The best order of 7 unequal inverse-square repellers in a linear harmonic trap

7 classical particles move on the x axis: 1 of kind A (charge q = 1, trap energy 2x²), 2 of kind B (charge q = 2, trap energy 1.5x²), 2 of kind C (charge q = 4, trap energy 0.5x²) and 2 of kind D (charge q = 4, trap energy x²). A pair at distance r adds qq′/r². Find the order in the ground state, and enclose its energy E₀.

Bounds, including the cost of other orders, are rounded outwards (lower ones down, upper ones up), and the closest rival's energy down and its slack up. Percentages come from the printed bounds.

Clusters first. Write each trap energy as kx²/2. The k total 16, so Lagrange's identity bounds the trap energy below by Σ_pairs kk′r²/32, and each pair can be minimized alone.
pair | number | energy | best r | minimum
AB | 2 | (3/8)r² + 2/r² | 1.52 | 1.7321
AC | 2 | (1/8)r² + 4/r² | 2.378 | 1.4142
AD | 2 | (1/4)r² + 4/r² | 2 | 2.0000
BB | 1 | (9/32)r² + 4/r² | 1.942 | 2.1213
BC | 4 | (3/32)r² + 8/r² | 3.039 | 1.7321
BD | 4 | (3/16)r² + 8/r² | 2.556 | 2.4495
CC | 1 | (1/32)r² + 16/r² | 4.757 | 1.4142
CD | 4 | (1/16)r² + 16/r² | 4 | 2.0000
DD | 1 | (1/8)r² + 16/r² | 3.364 | 2.8284
So E₀ ≥ 41.38. The sum of a triple's three such pair energies has the minimum (certified as below) BAB 6.124 (×1), BAC 5.013 (×4), BAD 6.487 (×4), CAC 4.243 (×1), CAD 5.434 (×4), DAD 6.928 (×1), BBC 6.169 (×2), BBD 8.072 (×2), CBC 5.000 (×2), CBD 6.484 (×8), DBD 8.367 (×2), CDC 6.000 (×2), CDD 7.911 (×2). Each pair lies in 5 triples, and dividing the total by 5 gives E₀ ≥ 43.98. The 35 clusters of 4, divided by 10, give 48.97. The 21 clusters of 5, divided by 10, give 53.29.

In a fixed order each pair energy is convex in x′ − x, so it lies above its tangent at trial positions, a constant force 2qq′/r³. The particles then decouple. With G the net force on one from the others, minimizing kx²/2 − Gx gives E ≥ E_trial − Σ (kx − G)²/(2k) for that whole order. Take CDBABDC at −4.3, −2.21, −0.84, 0, 0.84, 2.21, 4.3. For each later particle, a row gives the distance, the pair energy and the force on that particle.
C₁ | 2.09, 3.66292, 3.505 | 3.46, 0.66825, 0.386 | 4.3, 0.21633, 0.101 | 5.14, 0.30281, 0.118 | 6.51, 0.37754, 0.116 | 8.6, 0.21633, 0.05
D₂ | 1.37, 4.26235, 6.222 | 2.21, 0.81898, 0.741 | 3.05, 0.85998, 0.564 | 4.42, 0.81898, 0.371 | 6.51, 0.37754, 0.116
B₃ | 0.84, 2.83447, 6.749 | 1.68, 1.41723, 1.687 | 3.05, 0.85998, 0.564 | 5.14, 0.30281, 0.118
A₄ | 0.84, 2.83447, 6.749 | 2.21, 0.81898, 0.741 | 4.3, 0.21633, 0.101
B₅ | 1.37, 4.26235, 6.222 | 3.46, 0.66825, 0.386
D₆ | 2.09, 3.66292, 3.505
particle | G | kx | slack
C₁ | −4.276 | −4.3 | 0.000288
D₂ | −4.509 | −4.42 | 0.00198
B₃ | −2.51 | −2.52 | 1.67×10⁻⁵
A₄ | 0 | 0 | 0
B₅ | 2.51 | 2.52 | 1.67×10⁻⁵
D₆ | 4.509 | 4.42 | 0.00198
C₇ | 4.276 | 4.3 | 0.000288
The rows' pair energies sum to 5.44418 + 7.13783 + 5.41449 + 3.86978 + 4.9306 + 3.66292, and the trap adds 30.37500. The minimum for CDBABDC is therefore in [60.8302, 60.8349].

trial for CDBABDC | lower | upper | gap/E₀
equal spacing 1.4 from −4.2, matched to the equilibrium | −82 | 73 | 255%
equilibrium rounded to 0.1 | 59.7 | 61.0 | 2.1%
equilibrium rounded to 0.01 | 60.8302 | 60.8349 | 0.0077%
equilibrium rounded to 0.001 | 60.834331 | 60.834419 | 0.00014%
Measured from the final upper bound, the cluster bounds leave 32%, 28%, 20% and 12%.

The closest rival, CDABBDC, taken at −4.17, −2.07, −0.86, −0.04, 0.95, 2.32, 4.39, has the unbalanced forces −0.02, 0.089, −0.057, −0.132, 0.154, −0.064, 0.02, so it can't go below its energy less its slack, 61.686 − 0.011 = 61.675. Certifying all 318 orders (up to reflection) at their equilibria, in interval arithmetic, took 0.6 s. The table has the lowest 14 and the highest two.
rank | order | spacings | E, at least
1 | CDBABDC | 2.09, 1.37, 0.84, 0.84, 1.37, 2.09 | 60.834413
2 | CDABBDC | 2.10, 1.21, 0.82, 0.99, 1.37, 2.07 | 61.685
3 | CBDABDC | 1.85, 1.25, 1.02, 0.84, 1.37, 2.08 | 64.76
4 | CBBADDC | 1.86, 1.06, 0.83, 1.04, 1.60, 2.05 | 64.77
5 | CCBABDD | 2.02, 1.48, 0.86, 0.82, 1.28, 1.75 | 65.42
6 | CCBBADD | 2.00, 1.48, 1.01, 0.82, 1.11, 1.76 | 65.54
7 | CBABDDC | 1.87, 0.91, 0.80, 1.21, 1.58, 2.04 | 65.87
8 | CBDBADC | 1.84, 1.24, 1.19, 0.81, 1.20, 2.09 | 65.97
9 | CCDABBD | 1.97, 1.72, 1.08, 0.82, 1.02, 1.54 | 66.40
10 | CDBABCD | 2.08, 1.37, 0.83, 0.83, 1.34, 1.70 | 66.58
11 | CCDBABD | 1.96, 1.71, 1.25, 0.81, 0.87, 1.55 | 66.79
12 | CBADBDC | 1.87, 0.92, 0.97, 1.19, 1.36, 2.05 | 66.84
13 | CCABBDD | 2.04, 1.31, 0.81, 0.97, 1.28, 1.74 | 67.00
14 | CBBDADC | 1.84, 1.04, 1.17, 0.98, 1.22, 2.08 | 67.00
317 | ADDCCBB | 0.87, 1.31, 1.29, 1.29, 1.05, 1.00 | 115.92
318 | ADCCDBB | 0.86, 1.29, 1.30, 1.28, 1.07, 1.01 | 116.23
The first equilibrium's energy is at most 60.834414. So 60.834413 ≤ E₀ ≤ 60.834414, and the ground state is CDBABDC. Any inequivalent order costs at least 0.85 more, about 1.4% of E₀.